A strict-correlation bound on the ground state of four electrons hopping on 10 sites of a Lieb lattice

A finite lattice model has four spin-½ electrons, at most two per site. The sites are A (2,0), B (0,1), C (1,1), D (2,1), E (3,1), F (2,2), G (1,3), H (2,3), J (3,3), K (2,4):

      A
  B C D E
      F
    G H J
      K

The softened Coulomb pair energy 120/√(r² + 2) is rounded to w = 69, 60, 49, 45, 38, 36, 35, 31, 28 at squared distances r² = 1, 2, 4, 5, 8, 9, 10, 13, 16. A pair on one site has w = 85. An attraction −w to each of A, J and K (−85 on the site itself) gives the rounded site energies v = A −148, B −107, C −133, D −150, E −144, F −158, G −144, H −174, J −180, K −173. With n_i counting the particles on site i, the Hamiltonian is Ĥ = T + Σ v_i n_i + W, where W is the total repulsion and T hops with amplitude −t = −8 along the bonds AD, BC, CD, DE, DF, FH, GH, HJ, HK. E₀ is its lowest eigenvalue.

Bounds are rounded outwards (lower ones down, upper ones up). Gaps come from the printed numbers.

The pair energies are
   A  B  C  D  E  F  G  H  J  K
A 85 45 60 69 60 49 35 36 35 28
B    85 69 49 36 45 45 38 31 31
C       85 69 49 60 49 45 38 35
D          85 69 69 45 49 45 36
E             85 60 38 45 49 35
F                85 60 69 60 49
G                   85 69 49 60
H                      85 69 69
J                         85 60
K                            85

Upper bounds. Without hopping, a best configuration (list of occupied sites) is AAJK, with repulsion 85 + 35 + 28 + 35 + 28 + 60 = 271 and site energy −649, so E₀ ≤ −378. A trial vector from diagonalizing 2025 states of least |S_z| gives E₀ ≤ −406.61, with ⟨n⟩ = A 1.02, B 0.03, C 0.14, D 0.56, E 0.14, F 0.10, G 0.01, H 0.32, J 0.74, K 0.94. Gaps are relative to the 28.61 that hopping gains.

Lower bounds. For any potential u, Ĥ = (T + Σ (v_i + u_i) n_i) + (W − Σ u_i n_i). The first part describes free fermions, and is at least the sum of its lowest filled levels, which are rounded down here. The second is classical, and is at least its minimum over the 615 configurations.
1. Take u = 0. The filled levels sum to −2·188.88 − 2·176.81 = −731.38. The classical minimum is 230, at ABJK. So E₀ ≥ −501.38 (gap 331%).
2. Take u = −v, which leaves bare hopping. The filled levels sum to −2·18.12 − 2·14.32 = −64.88. The classical minimum is 271 − 649 = −378, at AAJK (tied with 9 others). So E₀ ≥ −442.88 (gap 127%).
3. Take the mean field of the trial occupations, Σ_{j≠i} w_ij ⟨n_j⟩ + 42.5⟨n_i⟩, rounded and shifted: u = (10, 0, 38, 46, 45, 65, 37, 56, 31, 12). The filled levels sum to −2·162.69 − 2·150.76 = −626.90. The classical minimum is 295 − 176 = 119, at CEGH (tied with CEHH). So E₀ ≥ −507.90 (gap 354%).
4. Maximize over u, which is Kohn–Sham theory with the strictly correlated functional, and round: u = (25, 0, 26, 43, 29, 51, 37, 66, 52, 44). The filled levels sum to −2·134.51 − 2·128.87 = −526.76. The classical minimum is 230 − 121 = 109, at ABJK (tied with ACJK, ADHK, ADJK, AEHK, AFJK and AGJK). So E₀ ≥ −417.76 (gap 39%).

Before u is rounded, mixtures of the free ground states and of the classical minima share one density, A 1.00, B 0.01, C 0.10, D 0.55, E 0.18, F 0.12, G 0.03, H 0.41, J 0.59, K 1.00 (uncertified; rounding makes them total 3.99). The determinant of the filled levels is itself a trial state, with energy at most −398.4. The gap of 11.15 has two sources: the trial vector lies 4.70 above step 4's sum of levels and 6.45 above its classical minimum. Eight of the vector's likeliest configurations are
configuration | repulsion W | Σu | W − Σu above its minimum | probability
ADJK | 69 + 35 + 28 + 45 + 36 + 60 = 273 | 164 | 0 | 0.273
ADHK | 69 + 36 + 28 + 49 + 36 + 69 = 287 | 178 | 0 | 0.080
AAJK | 85 + 35 + 28 + 35 + 28 + 60 = 271 | 146 | 16 | 0.079
ACJK | 60 + 35 + 28 + 38 + 35 + 60 = 256 | 147 | 0 | 0.077
AFJK | 49 + 35 + 28 + 60 + 49 + 60 = 281 | 172 | 0 | 0.062
AEJK | 60 + 35 + 28 + 49 + 35 + 60 = 267 | 150 | 8 | 0.061
ADHJ | 69 + 36 + 35 + 49 + 45 + 69 = 303 | 186 | 8 | 0.030
DDJK | 85 + 45 + 36 + 45 + 36 + 60 = 307 | 182 | 16 | 0.030

Changing the hopping, with u optimized anew and each gap relative to that hopping's gain:
t | E₀ ≥, with u = 0 | E₀ ≥, best u | E₀ ≤ | gap
1 | −479.5 | −382.79 | −380.54 | 89%
5 | −491.0 | −402.04 | −393.29 | 57%
8 | −501.4 | −417.76 | −406.61 | 39%
15 | −532.7 | −461.82 | −448.28 | 19%
50 | −807.2 | −725.62 | −713.36 | 3.7%
100 | −1210.0 | −1126.18 | −1113.72 | 1.7%